Moment hierarchy for the spin-1/2 Heisenberg model on the square-octagon lattice with centred octagons, J = (1, 1, 1)

Spins 1/2 sit on the infinite square-octagon lattice with centred octagons. Its 2D cell has five sites (A, B1 to B4), and B4(1,0) is B4 shifted by (1,0) cells. Each cell's 14 bonds form three symmetry classes:
class 1, J₁ = 1: B1–B2, B1–B4(1,0), B2–B3(0,1), B3–B4(1,−1) (making squares)
class 2, J₂ = 1: B1–B3, B2–B4 (making dimers)
class 3, J₃ = 1: A–B1, A–B1(−1,0), A–B2, A–B2(0,−1), A–B3, A–B3(−1,0), A–B4, A–B4(0,−1) (spokes, making a connected net)
H = Σ J Sᵢ·Sⱼ counts each bond once, with ħ = 1. Bound the ground-state energy per site, e.

Bounds and proved ranges are rounded outwards (lower ends down, upper ends up), and a tiny safety margin can shift even round values. Gaps and percentages come from the printed numbers.

Let c₁, c₂, c₃ be the means of ⟨S·S⟩ over each class. Then e = 0.8 c₁ + 0.4 c₂ + 1.6 c₃. Squares give a first bound. Their four-spin terms cancel by S×S = iS, and an unbonded pair is given its extreme S·S.
Let S be A's spin, and L₃ the sum over B1, B1(−1,0), B2, B2(0,−1), B3, B3(−1,0), B4, B4(0,−1). For U = −4S − 0.5 L₃ + iS×L₃ and V = 2 + S·L₃,
  0 ≤ U†·U + V² = 16 + 14S·L₃ + L₃².
On average S·L₃ = 8c₃ and L₃² ≤ 16 + 8c₁ + 8c₂, so 8c₁ + 8c₂ + 112c₃ ≥ −32.
Let S be B1's spin, and L₁ the sum over B2, B4(1,0), L₂ the spin of B3 and L₃ the sum over A, A(1,0). For U = −2.6 S − 0.5 L₁ − 0.4 L₂ − 0.5 L₃ + iS×(0.9 L₁ + 0.9 L₂ + L₃) and V = 1.3 + S·(0.9 L₁ + 0.9 L₂ + L₃),
  0 ≤ U†·U + V² = 6.76 + 7.91 S·L₁ + 7.57 S·L₂ + 8.4 S·L₃ + 0.8575 L₁² + 1.615 L₁·L₂ + 1.85 L₁·L₃ + 0.7675 L₂² + 1.75 L₂·L₃ + L₃².
On average S·L₁ = 2c₁, S·L₂ = c₂, S·L₃ = 2c₃, L₁² ≤ 2, L₁·L₂ ≤ 0.5, L₁·L₃ ≤ 0.5 + 2c₃, L₂² = 0.75, L₂·L₃ = 2c₃ and L₃² ≤ 2, so 15.82 c₁ + 7.57 c₂ + 24c₃ ≥ −12.783125.
Multiplying by 0.003869 and 0.04861 and adding gives e ≥ −0.7452 + R, with the remainder R = 0.00004 c₁ + 0.00108 c₂ + 0.00004 c₃ (rounded away from zero). Since c₁ ≥ −3/4, c₂ ≥ −3/4 and c₃ ≥ −3/4, R ≥ −0.00087. So e ≥ −0.7461.

Any state bounds e from above. These repeat a unit along the given cell vectors, perhaps with commuting or disjoint gates on top, so that interval arithmetic can evaluate them on the infinite lattice.
optimized unit | repeated by | e ≤
ten unentangled spins | (1,1) (1,−1) | −0.3666
ten spins with 28 commuting gates exp(−iθSᶻSᶻ), one a bond, in local axes | (1,1) (1,−1) | −0.4988
one 15-site cluster | (1,1) (1,−2) | −0.4890
one 16-site and one 4-site cluster joined by four 4-site gates | (2,0) (0,2) | −0.5188

The matrix ⟨P†Q⟩ over any list of operators is positive semidefinite in every state. A ground state averaged over symmetries keeps its energy, so entries can be equated under translations and 8 point operations, and many vanish or coincide by spin symmetries and time reversal. Optimizing over the remaining entries, or moments, is a semidefinite program, whose dual certificate is verified in interval arithmetic. Lists are centred on A and B1, with 1 included, and reach is the sum of an operator's sites' distances from the centre, in bonds. For example, with A, B1, B2 as sites 0 to 2, the matrix's real part, summed over components, includes
P \ Q | S₀ | S₁ | S₂ | iS₀×S₁ | iS₀×S₂
S₀ | 3/4 | c₃ | c₃ | −c₃ | −c₃
S₁ | c₃ | 3/4 | c₁ | c₃ | 0
S₂ | c₃ | c₁ | 3/4 | 0 | c₃
iS₀×S₁ | −c₃ | c₃ | 0 | 3/8 − (1/2)c₃ | (1/2)c₁
iS₀×S₂ | −c₃ | 0 | c₃ | (1/2)c₁ | 3/8 − (1/2)c₃

rung | operators added (how many at each centre) | moments | e ≥ | relative gap to −0.5188 | uncertified c₁, c₂, c₃ | seconds
1 | Sᵢ to reach 1 (9+6) | 10 | −1.1001 | 112% | −0.58, −0.58, −0.25 | <0.1
2 | Sᵢ to reach 3 (41+39) | 62 | −1.1001 | 112% | −0.58, −0.58, −0.25 | <0.1
3 | Sᵢ·Sⱼ on bonds to reach 4 (44+39) | 188 | −0.7527 | 45% | −0.48, −0.41, −0.13 | <0.1
4 | Sᵢ×Sⱼ on bonds to reach 4 (44+39) | 435 | −0.6225 | 20% | −0.33, −0.25, −0.16 | 0.2
5 | rank-2 SᵢSⱼ on bonds to reach 4 (44+39) | 435 | −0.6225 | 20% | −0.33, −0.25, −0.16 | 0.2
6 | products of spins two steps apart to reach 2 (96+57) | 1041 | −0.6127 | 18% | −0.34, −0.25, −0.15 | 1
7 | three-spin products to reach 2 (112+40) | 1278 | −0.6026 | 16% | −0.32, −0.28, −0.15 | 2
8 | Sᵢ·Sⱼ on bonds to reach 7 (136+131); Sᵢ×Sⱼ on bonds to reach 6 (96+88); rank-2 SᵢSⱼ on bonds to reach 6 (96+88); products of spins two steps apart to reach 3 (168+129); three-spin products to reach 3 (208+124) | 4434 | −0.5866 | 13% | −0.31, −0.27, −0.14 | 24
Rank 2 is the symmetric traceless part of the tensor product, and pairs two steps apart get all three products. Three-spin products live on connected triples, as Sᵢ(Sⱼ·Sₖ) and Sᵢ·(Sⱼ×Sₖ). The levels of a three-arm star require 2c₁ + c₂ ≥ −1.25, but rungs 1, 2 and 3 have −1.74, −1.74 and −1.37. Rung 4 has −0.91.

Starting from rung 7's −0.6026, each group of operators is either dropped or extended by one shell, and the extensions' gains were used to choose rung 8:
operators | e ≥ if dropped | next reach (how many) | moments | e ≥ if extended
Sᵢ | −0.6140 | 4 (69+65) | 1855 | −0.6022
Sᵢ·Sⱼ on bonds | −0.6031 | 5 (76+68) | 1537 | −0.6004
Sᵢ×Sⱼ on bonds | −0.6123 | 5 (76+68) | 1795 | −0.5966
rank-2 SᵢSⱼ on bonds | −0.6026 | 5 (76+68) | 2054 | −0.6026
products of spins two steps apart | −0.6101 | 3 (168+129) | 1993 | −0.6000
three-spin products | −0.6127 | 3 (208+124) | 1962 | −0.5928
Dropping Sᵢ costs most, 0.0114 or 14% of that rung's gap. Of the extensions that were run, that of three-spin products gains most, 0.0098 or 12% of that rung's gap. Adding Sᵢ·Sⱼ on bonds gained 0.3474 at first, but only 0.0005 of that is lost by dropping them now.

Rung 8 raises the −0.7461 worked out above to −0.5866, with a separate certificate that isn't printed. So −0.5866 ≤ e ≤ −0.5188, which is 0.1522 to 0.2200 below the unentangled state's −0.3666. Diagonalizing 20 sites with periods (2,0) (0,2) gives an uncertified −0.5658. Minimizing and maximizing a mean under rung 7 and e ≤ −0.5188 bounds it too.
symmetry-averaged mean | rung 8, uncertified | best trial state | proved range
c₁ | −0.310 | −0.274 | −0.462 to −0.142
c₂ | −0.275 | −0.290 | −0.539 to 0.061
c₃ | −0.143 | −0.115 | −0.209 to −0.036
S·S on A–B1(0,−1) (2 steps) | 0.011 | not run | −0.166 to 0.145
S·S on A–A(1,0) (2 steps) | 0.121 | not run | ≥ −0.334
S·S on A–B1(0,1) (3 steps) | −0.080 | not run | ≥ −0.322
S·S on A–A(1,1) (3 steps) | 0.022 | not run | not run
S·S on A–B1(1,−1) (4 steps) | 0.065 | not run | not run

At other values of J₂, rung 7 and a state with commuting gates, its repeating unit and angles chosen afresh for each row, give these bounds, beside the rung's uncertified means:
J₂ | e ≥ | e ≤ | relative gap | c₁ | c₂ | c₃ | S·S on A–B1(0,−1)
0.25 | −0.5462 | −0.4382 | 25% | −0.35 | −0.08 | −0.16 | 0.04
0.5 | −0.5584 | −0.4541 | 23% | −0.34 | −0.16 | −0.16 | 0.03
0.75 | −0.5775 | −0.4742 | 22% | −0.33 | −0.22 | −0.15 | 0.02
1.25 | −0.6330 | −0.5284 | 20% | −0.30 | −0.33 | −0.14 | 0.01
1.5 | −0.6677 | −0.5633 | 19% | −0.28 | −0.37 | −0.14 | 0.004
2 | −0.7480 | −0.6505 | 15% | −0.26 | −0.44 | −0.12 | −0.01